Pairing of 5 active electrons in shells of a spherical metal cluster: quasi-spin bounds

Above twelve frozen levels, the model keeps five levels (3p, 1j, 2g, 3d, 4s) at ε = 0, 1.7, 1.8, 3.3, 3.9 (in model units), with room for 3, 15, 9, 5, 1 time-reversed pairs. Of the 5 electrons, one in 3p stays unpaired (seniority 1), and its fixed energy 0 is left out. With p_j pairs in level j, and S₊ = Σ S_j₊ creating a pair in any state,
H = 3.4 p₂ + 3.6 p₃ + 6.6 p₄ + 7.8 p₅ − G S₊S₋, G = 0.1.
Bound the lowest energy E in this sector.

Bounds are rounded outwards (lower ones down, upper ones up), and the terms that go into them to the safe side. Gaps come from the printed numbers, unless stated otherwise.

Blocking leaves Ω = 2, 15, 9, 5, 1 places for 2 pairs. The levels are quasi-spins 1, 15/2, 9/2, 5/2, 1/2, with S_j₊S_j₋ = p_j(Ω_j − p_j + 1). The Fermi sea p = (2, 0, 0, 0, 0) gives E ≤ 0 − 0.1·(2·1) = −0.2. The total quasi-spin is ≤ 16, so its Casimir gives S₊S₋ ≤ 2·31 = 62 and E ≥ 0 − 0.1·62 = −6.2. The state φ that attains 62 fills each level to 1/16, and has energy (1/16)·124.2 − 6.2 ≤ 1.563.

Schur complement. The state φ draws 2 of 32 places without replacement, so its energy variance is (2·30/31)·[568.68/32 − (124.2/32)²] ≤ 5.2397. Orthogonal to φ the quasi-spin is ≤ 15, so S₊S₋ ≤ 1·30 and H ≥ 0 − 0.1·30 = −3. The lower root of (1.5625 − E)(−3 − E) = 5.2397 gives E ≥ −3.951.

Cooper pairs as bosons. Since p_j ≥ S_j₊S_j₋/Ω_j, Cauchy–Schwarz shows that each pair has at least the energy z, for any z < 0 with G Σ Ω_j/(2ε_j − z) ≤ 1. At z = −0.6057 that sum is 0.1·(2/0.6057 + 15/4.0057 + 9/4.2057 + 5/7.2057 + 1/8.4057) < 1, so E ≥ 2·(−0.6057) ≥ −1.212.

Barta. No off-diagonal element of H is positive, so E is at least the least local energy Hψ/ψ of any ψ > 0. With the amplitude Π x_j^p_j on each placement of the 2 pairs, Hψ/ψ = Σ 2ε_j p_j − G[2 + (Σ p_j/x_j)(Σ (Ω_j − p_j) x_j)]. For x = 1, 0.151, 0.144, 0.084, 0.072, the five lowest of the 14 fillings p and the highest are
(0, 2, 0, 0, 0): 6.8 − 0.1·(2 + 13.2451·5.751) ≥ −1.018
(0, 0, 0, 2, 0): 13.2 − 0.1·(2 + 23.8096·5.885) ≥ −1.012
(0, 1, 1, 0, 0): 7 − 0.1·(2 + 13.567·5.758) ≥ −1.012
(2, 0, 0, 0, 0): 0 − 0.1·(2 + 2·4.053) ≥ −1.011
(0, 0, 0, 1, 1): 14.4 − 0.1·(2 + 25.7937·5.897) ≥ −1.011
(1, 0, 0, 0, 1): 7.8 − 0.1·(2 + 14.8889·4.981) ≥ 0.183
So E ≥ −1.018.

Cauchy–Schwarz. With weights w = 0.22, 0.441, 0.25, 0.076, 0.013 of sum 1, S₊S₋ ≤ Σ S_j₊S_j₋/w_j, so H ≥ Σ f_j(p_j) with convex f_j:
f₁ = −(0.1/0.22) p(3 − p), increments −0.909, 0
f₂ = 3.4 p − (0.1/0.441) p(16 − p), increments −0.001, 0.452, 0.906, 1.359, …, 6.348
f₃ = 3.6 p − (0.1/0.25) p(10 − p), increments 0, 0.800, 1.600, 2.400, …, 6.400
f₄ = 6.6 p − (0.1/0.076) p(6 − p), increments 0.021, 2.653, 5.284, 7.916, 10.547
f₅ = 7.8 p − (0.1/0.013) p(2 − p), increments 0.108
The 2 smallest increments end at −0.001 (next: 0) and give p = (1, 1, 0, 0, 0), so E ≥ −0.9091 − 0.0014 + 0 + 0 + 0 ≥ −0.911.

The projected BCS state (S₁₊ + 0.12 S₂₊ + 0.11 S₃₊ + 0.063 S₄₊ + 0.054 S₅₊)²|blocked⟩/2! has a squared norm of about 1.75, the t² coefficient of (1 + t)² (1 + 0.0144 t)¹⁵ (1 + 0.0121 t)⁹ (1 + 0.003969 t)⁵ (1 + 0.002916 t). It has ⟨p⟩ ≈ 1.54, 0.287, 0.145, 0.0265, 0.00390 and, from unrounded values, Σ 2ε_j⟨p_j⟩ ≤ 1.70487 and ⟨S₊S₋⟩ ≥ 24.7771, so E ≤ 1.70487 − 0.1·24.7771 ≤ −0.7728. Barta's least and greatest local energies Hψ/ψ for a converged ψ > 0 (14 components, 20 ms) give −0.7884 ≤ E ≤ −0.7883, with ⟨p⟩ ≈ 1.53, 0.284, 0.154, 0.0271, 0.00392. That upper bound is a gain of 0.5883 on the sea, of which this projected state misses 2.6%.

The column G = 0.1 gives the gap from each lower bound above to −0.7883, as a share of that gain. The other two use their own gains, and retuned, unrounded bounds.
method | G = 0.025 | G = 0.1 | G = 0.4 | time
Casimir | 12292% | 920% | 44% | <1 ms
Schur | 11343% | 538% | 2.9% | <1 ms
bosons | 2.2% | 72% | 4.9% | 0.1 s
Barta | 96% | 39% | 0.095% | 50 ms
Cauchy–Schwarz | 0.026% | 21% | 4.9% | 0.1 s